Certifying the spin gap of a six-site cluster with eight bonds in the Hubbard model

The six sites have one orbital each, and the eight bonds are 1–2–3, 4–5–6, 1–3, 1–6, 2–4 and 2–5. The Hamiltonian is H = −t Σ hᵢⱼ + U Σ nᵢ↑nᵢ↓, where hᵢⱼ = Σσ (c†ᵢσ cⱼσ + h.c.) hops along a bond. Here t = −1 and U = 3, so energies are in units of |t|.

For three electrons in this finite lattice model, E(S) is the lowest energy with total spin S. Which spin lies lowest, and by how much?

Bounds are rounded outwards (lower ones down, upper ones up). Gaps and percentages come from the rounded numbers.

The one-electron levels are −2, −1.343, −1, 0.529, 1 and 2.814, so three free electrons leave an open shell, with one in the orbital at −1.343. Site by site, the frontier orbital is (0.16, 0.56, −0.54, −0.54, 0.16, −0.24) at −1.343.

S | multiplets | free electrons | E(S) ≤ (numerical eigenvector)
1/2 | 70 | −5.34 | −4.693
3/2 | 20 | −4.34 | −4.342

The trial states suggest Δ = E(3/2) − E(1/2) ≈ 0.351, but a positive lower bound on Δ needs a lower bound on E(3/2) above −4.693. We minimize ⟨H⟩ over moments for which ⟨A†B⟩ is a positive semidefinite matrix, and verify the dual solution in interval arithmetic. The sector enters as ⟨A†Z⟩ = 0 for Z = Σnᵢ − 3 and the total Sᶻ − S and S⁺, which annihilate a multiplet's top state. Operators that lead to an impossible sector are set to annihilate the state. Moments are averaged over the symmetry (1↔5, 3↔4). Rung 0 draws A and B from 1, cᵢσ, nᵢ, nᵢ↑nᵢ↓, cᵢ↑cᵢ↓ and the spins Sᵢ, and each later rung adds a family, all together with adjoints, spin-rotated images and i ↔ j.

rung | added | moments | seconds | E(1/2) ≥ | E(3/2) ≥ | Δ ≥ | Δ ≤
0 | – | 123 and 123 | 0.09 | −5.343 | −4.343 | 0.350 | 1.001
1 | nᵢ↓cᵢ↑ on the 6 sites | 173 and 173 | 0.1 | −4.955 | −4.343 | 0.350 | 0.613
2 | Sᶻᵢcⱼ↑ + S⁻ᵢcⱼ↓ on the 8 bonds | 418 and 418 | 0.4 | −4.755 | −4.343 | 0.350 | 0.413
3 | Sᶻᵢcₖ↑ + S⁻ᵢcₖ↓ on the 7 pairs i, k two bonds apart | 757 and 757 | 1.6 | −4.726 | −4.343 | 0.350 | 0.384
4 | c†ᵢσ cⱼσ′ and cᵢσ cⱼσ′ on the 8 bonds | 976 and 976 | 2.8 | −4.711 | −4.343 | 0.350 | 0.369
5 | c†ⱼ↓cᵢ↑cᵢ↓ on the 8 bonds | 1343 and 1343 | 6.1 | −4.700 | −4.343 | 0.350 | 0.358
6 | nᵢcⱼ↑ on the 8 bonds | 1820 and 1820 | 15 | −4.696 | −4.343 | 0.350 | 0.354

Rung 0 is the first to prove Δ > 0, and the last bracket is 1.1% as wide as the expected gap. So the ground state is a doublet, and these bounds put every other spin at least 0.350 higher. Here the sectors are small enough for verified Cholesky factorizations of H − E. With the numerical eigenvectors they give −4.6934 ≤ E(1/2) ≤ −4.6933 and −4.3430 ≤ E(3/2) ≤ −4.3429, so 0.3503 ≤ Δ ≤ 0.3505. The differences of each rung's two lower bounds, 0.612, 0.412, 0.383, 0.368, 0.357 and 0.353 from rung 1 on, are only estimates. At rung 6, a rotation-invariant mixture with only ⟨S²⟩ ≥ 15/4 has 816 moments and gives E(3/2) ≥ −4.343, with no loss at these digits. Keeping Sᶻ = 3/2 but dropping the condition on S⁺ gives −4.343, with no loss at these digits.

Some uncertified moments at rung 6, beside the symmetry-averaged trial states', are:

moment | S = 1/2, optimum | S = 1/2, trial | S = 3/2, optimum | S = 3/2, trial
⟨Sᶻ₁⟩ | 0.0001 | −0.0004 | 0.263 | 0.263
⟨Sᶻ₂⟩ | 0.225 | 0.226 | 0.282 | 0.282
⟨Sᶻ₃⟩ | 0.147 | 0.147 | 0.269 | 0.269
⟨Sᶻ₆⟩ | −0.019 | −0.019 | 0.154 | 0.154
⟨h₁₂⟩ | −0.636 | −0.637 | −0.320 | −0.320
⟨h₁₃⟩ | −0.361 | −0.360 | −0.673 | −0.673
⟨h₁₆⟩ | −1.031 | −1.033 | −0.577 | −0.577
⟨h₂₃⟩ | −0.493 | −0.493 | −0.602 | −0.602
electrons per orbital at −2.000 | 1.797 | 1.801 | 1.000 | 1.000
electrons per orbital at −1.343 | 1.050 | 1.051 | 1.000 | 1.000
electrons per orbital at −1.000 | 0.095 | 0.091 | 1.000 | 1.000
electrons per orbital at 0.529 | 0.033 | 0.033 | 0.000 | 0.000
electrons per orbital at 1.000 | 0.016 | 0.016 | 0.000 | 0.000

For other values of U the first rungs give these lower bounds on Δ.

U | E(1/2) ≤ | E(3/2) ≤ | difference | rung 1 | rung 2 | rung 3 | rung 4 | rung 5 | rung 6
−8 | −11.120 | −4.342 | 6.778 | 6.777 | 6.777 | 6.777 | 6.777 | 6.777 | 6.777
−2 | −6.302 | −4.342 | 1.960 | 1.959 | 1.959 | 1.959 | 1.959 | 1.959 | 1.959
1 | −5.042 | −4.342 | 0.700 | 0.699 | 0.699 | 0.699 | 0.699 | 0.699 | 0.699
2 | −4.835 | −4.342 | 0.493 | 0.492 | 0.492 | 0.492 | 0.492 | 0.492 | 0.492
4 | −4.593 | −4.342 | 0.251 | 0.250 | 0.250 | 0.250 | 0.250 | 0.250 | 0.250
8 | −4.393 | −4.342 | 0.051 | 0.050 | 0.050 | 0.050 | 0.050 | 0.050 | 0.050
16 | −4.268 | −4.342 | −0.074 | −0.075 | −0.075 | −0.075 | −0.075 | −0.075 | −0.075